How much charge puts OLi¹⁰⁺'s 2pπ level at −12.5?

An electron in ℝ³ has H = −½Δ − λ(8/r_A + 3/r_B) in atomic units, with A and B fixed 0.8 apart. 2pπ is the lowest level with axial angular momentum 1. We enclose the coupling λ at which its energy is −12.5.

Bounds are rounded outwards (lower ones down, upper ones up), and the denominator ⟨P·WP⟩ is rounded down. Gaps come from the printed bounds.

Put ξ = (r_A+r_B)/0.8, η = (r_B−r_A)/0.8 and ψ = (x+iy)e^(−2ξ)P(ξ,η), with AB along z. Times 2r_Ar_B, the equation becomes LP = λWP, with W = 8.8ξ + 4η ≥ 4.8 and
LP = −(ξ²−1)(P_ξξ − 4P_ξ) − 4ξ(P_ξ − 2P) − (1−η²)(P_ηη − 4P) + 4ηP_η.
L is symmetric for the weight [(ξ²−1)(1−η²)]e^(−4ξ), under which ξ and η are independent, with ⟨ξ⟩ = 31/20, ⟨ξ²⟩ = 51/20, ⟨ξ³⟩ = 359/80, ⟨ξ⁴⟩ = 1361/160, ⟨η²⟩ = 1/5, ⟨η⁴⟩ = 3/35, ⟨η⁶⟩ = 1/21, ⟨η⁸⟩ = 1/33 and ⟨η¹⁰⟩ = 3/143.

λ is the lowest eigenvalue of this problem, and Temple's bound needs a floor ρ under the second. The values of 1/λ are the eigenvalues of the attraction relative to −½Δ + 12.5. For one charge Z they are (1/5)Z times 1/2 (once), 1/3, 1/4, …, from hydrogen's levels at m = 1. By Weyl's inequality, the sum's second is at most A's second plus B's first. So 1/λ₂ ≤ (8/5)(1/3) + (3/5)(1/2), and ρ = 6/5 will do. Adding the two top ones already gives λ ≥ 10/11.

L acts as
L(1) = 4 + 8ξ − 4η²,
L(η) = 8η + 8ξη − 4η³,
L(η²) = −2 + 14η² + 8ξη² − 4η⁴,
L(η³) = −6η + 22η³ + 8ξη³ − 4η⁵,
L(ξ) = −4 + 12ξ² − 4ξη²,
so P = 8 + ξ + 11η + 9η² + 4η³ has LP = 10 + 64ξ + 64η + 12ξ² + 88ξη + 94η² + 68ξη² + 44η³ + 32ξη³ − 36η⁴ − 16η⁵ and WP = 70.4ξ + 32η + 8.8ξ² + 100.8ξη + 44η² + 79.2ξη² + 36η³ + 35.2ξη³ + 16η⁴.
Then ⟨P·LP⟩/⟨P·WP⟩ ≈ 2699.72/2559.04, the mean, is between 1.0549 and 1.055, so λ ≤ 1.055. The residual f = LP − 1.05WP is
10 − 9.92ξ + 30.4η + 2.76ξ² − 17.84ξη + 47.8η² − 15.16ξη² + 6.2η³ − 4.96ξη³ − 52.8η⁴ − 16η⁵.
Averaged over η, f² is about 412.65 − 639.59ξ + 341.24ξ² − 71.495ξ³ + 7.6176ξ⁴, and its exact coefficients give ⟨f²⟩ ≤ 35.5. The variance is at most ⟨f²/W⟩/⟨P·WP⟩, and W ≥ 4.8 puts that under 35.5/(4.8×2559.04) ≤ 0.00290. Temple's bound, mean − variance/(ρ − mean), is λ ≥ 1.0549 − 0.00290/(6/5 − 1.055) ≥ 1.034.

Goerisch's device recovers what W ≥ 4.8 wastes: for any polynomial w, ⟨f²/W⟩ ≤ 2⟨fw⟩ − ⟨Ww²⟩ + ⟨(f−Ww)²⟩/4.8. From 7.40 at w = 0, the best w of degrees (0,1) in ξ and η gives 6.28 (λ ≥ 1.0379), (1,2) gives 3.81 (λ ≥ 1.0446), (1,4) gives 2.51 (λ ≥ 1.0481), (2,6) gives 2.23 (λ ≥ 1.0488) and (4,8) gives 2.19 (λ ≥ 1.0489).

At w = 0, dropping any term but the 8 from 8 + ξ + 11η + 9η² + 4η³ leaves [0.22, 1.12] without 11η, [0.65, 1.08] without 9η², [0.987, 1.059] without 4η³ and [1.020, 1.056] without ξ.

Lehmann's method maximizes Temple's bound over all P of given degrees in ξ and η, still with ρ = 6/5. The small w has the same degrees as P, and the large w, which the gap refers to, one more in ξ and two more in η. Each row raises whichever degree turns out to help more.
degrees | λ ≥ (small w) | λ ≥ (large w) | λ ≤ | gap/λ | time
(0,0) | none | 0.593 | 1.144 | 52% | 1 ms
(0,1) | 0.794 | 0.960 | 1.076 | 11% | 2 ms
(0,2) | 0.994 | 1.031 | 1.058 | 2.6% | 3 ms
(0,3) | 1.0288 | 1.0455 | 1.0553 | 0.93% | 4 ms
(1,3) | 1.0486 | 1.0514 | 1.0537 | 0.22% | 10 ms
(1,4) | 1.05265 | 1.05319 | 1.05354 | 0.033% | 20 ms
(2,4) | 1.05317 | 1.05337 | 1.05352 | 0.014% | 40 ms
(2,5) | 1.053460 | 1.053492 | 1.053512 | 0.0019% | 50 ms
(3,5) | 1.0534950 | 1.0535046 | 1.0535112 | 0.00063% | 0.1 s

By scaling, charges 8 and 3 at the distance 0.8λ have the energy (−12.5)/λ². By the virial theorem, distance times energy falls as they part, so OLi¹⁰⁺ at 0.8 has 2pπ above (−12.5)/1.053504 ≥ −11.87.